A Landau-level droplet of nine spin-polarized fermions at L = 56 with Coulomb repulsion: bounds from smaller clusters

Nine spin-polarized fermions in the plane are restricted to one Landau level, with orbitals of angular momentum 0, 1, 2, … and total angular momentum L = 56, which leaves 488 states. A pair of relative angular momentum m (odd) has the energy V_m = (2m − 1)!!/(2m)!!, which is 1/r in the lowest level, scaled. Bound the least interaction energy E.

Bounds are rounded outwards (lower ones down, upper ones up), the certificate's constant down, and the first term of each S(x) up. Gaps come from the printed numbers.

The energy is Σ V_m n_m, where n_m ≥ 0 is the mean number of pairs with that m, so conditions on the n_m bound it from below. The m of the 36 pairs sum to 9/2 times the part of L that isn't in the centre of mass, so Σ m n_m ≤ 9·56/2 = 252, a mean m ≤ 7. The optimum, on the convex hull of V_m, is n₇ = 36, with V₇ = 429/2048, so E ≥ 36·(429/2048) → 7.54.

The guiding-centre structure factor at wave number √x is a mean square. Averaged over directions, that says S(x) = 4.5 exp(x/2) + Σ n_m L_m(x) ≥ 0, with Laguerre's L_m. With the first term rounded up, that optimum has S(0.5) ≈ 5.78 + 36·(−0.518) ≈ −12.9. Imposing it at 19 points up to x = 5 gives 9.14, at n₁ ≈ 1.87, n₃ ≈ 17.14, n₉ ≈ 9.46, n₁₁ ≈ 2.40 and n₁₇ ≈ 5.13 (rounded afterwards). The rounded certificate is V_m ≥ 0.4273 − 0.0183 m + 0.207 L_m(0.5) + 0.0151 L_m(0.6) + 0.0372 L_m(1.5) for m = 1, 3, …, 55, so E ≥ 36·0.4273 − 0.0183·252 − 0.207·5.78 − 0.0151·6.08 − 0.0372·9.53 ≥ 9.12. The unrounded certificate, which isn't printed, proves the stronger 9.14.

Clusters give another bound. Let e_k(M) be the least energy of k particles with angular momentum M. Any k of the nine have the same energy per pair as the whole, and a mean internal M ≤ 56(k − 1)/8, so the lower convex hull of e_k over all M ≤ 56 bounds that energy. Only M near the mean are listed, but the hull also takes in the others, bounded by diagonalization or by the hull for k − 1.
k = 3, mean M ≤ 14: for M = 9 to 19, e₃ ≥ 0.8085, 0.8085, 0.7785, 0.6986, 0.6986, 0.6823, 0.6234, 0.6234, 0.6117, 0.5682, 0.5682. The hull rests on M = 12 and 15, so E ≥ (36/3)·[(1/3)·0.6986 + (2/3)·0.6234] ≥ 7.78.
k = 4, mean M ≤ 21: for M = 16 to 26, e₄ ≥ 1.6519, 1.6131, 1.4733, 1.4733, 1.4423, 1.4038, 1.3289, 1.3289, 1.305, 1.2838, 1.219. The hull rests on M = 18 and 22, so E ≥ (36/6)·[(1/4)·1.4733 + (3/4)·1.3289] ≥ 8.19.
k = 5, mean M ≤ 28: for M = 23 to 33, e₅ ≥ 2.7221, 2.6774, 2.5357, 2.5227, 2.4924, 2.4533, 2.4124, 2.2875, 2.2875, 2.2562, 2.2183. The hull rests on M = 25 and 30, so E ≥ (36/10)·[(2/5)·2.5357 + (3/5)·2.2875] ≥ 8.59.

From above, the best single configuration, in the orbitals 0, 1, 4, 6, 7, 8, 9, 10, 11, has n₁, n₃, …, n₁₅ ≈ 6.94, 6.97, 5.62, 4.30, 2.68, 2.30, 2.50, 1.94 and, from all its unrounded n_m, E ≤ 9.85. Diagonalization gives 5.77, 7.48, 5.93, 4.29, 3.14, 2.61, 2.25, 1.79 and E ≤ 9.57.
bound | largest matrix | E ≥ | gap/9.57 | time
pairs | 1 | 7.54 | 21% | –
pairs and S(x) | 1 | 9.14 | 4.5% | 40 ms
k = 3 | 30 | 7.78 | 19% | 20 ms
k = 4 | 150 | 8.19 | 14% | 60 ms
k = 5 | 918 | 8.59 | 10% | 1 s

For L = 53 to 58, the best of these methods, rerun at each L, put E in [9.39, 9.89], [9.31, 9.75], [9.22, 9.69], [9.14, 9.57], [9.06, 9.44], [8.98, 9.44].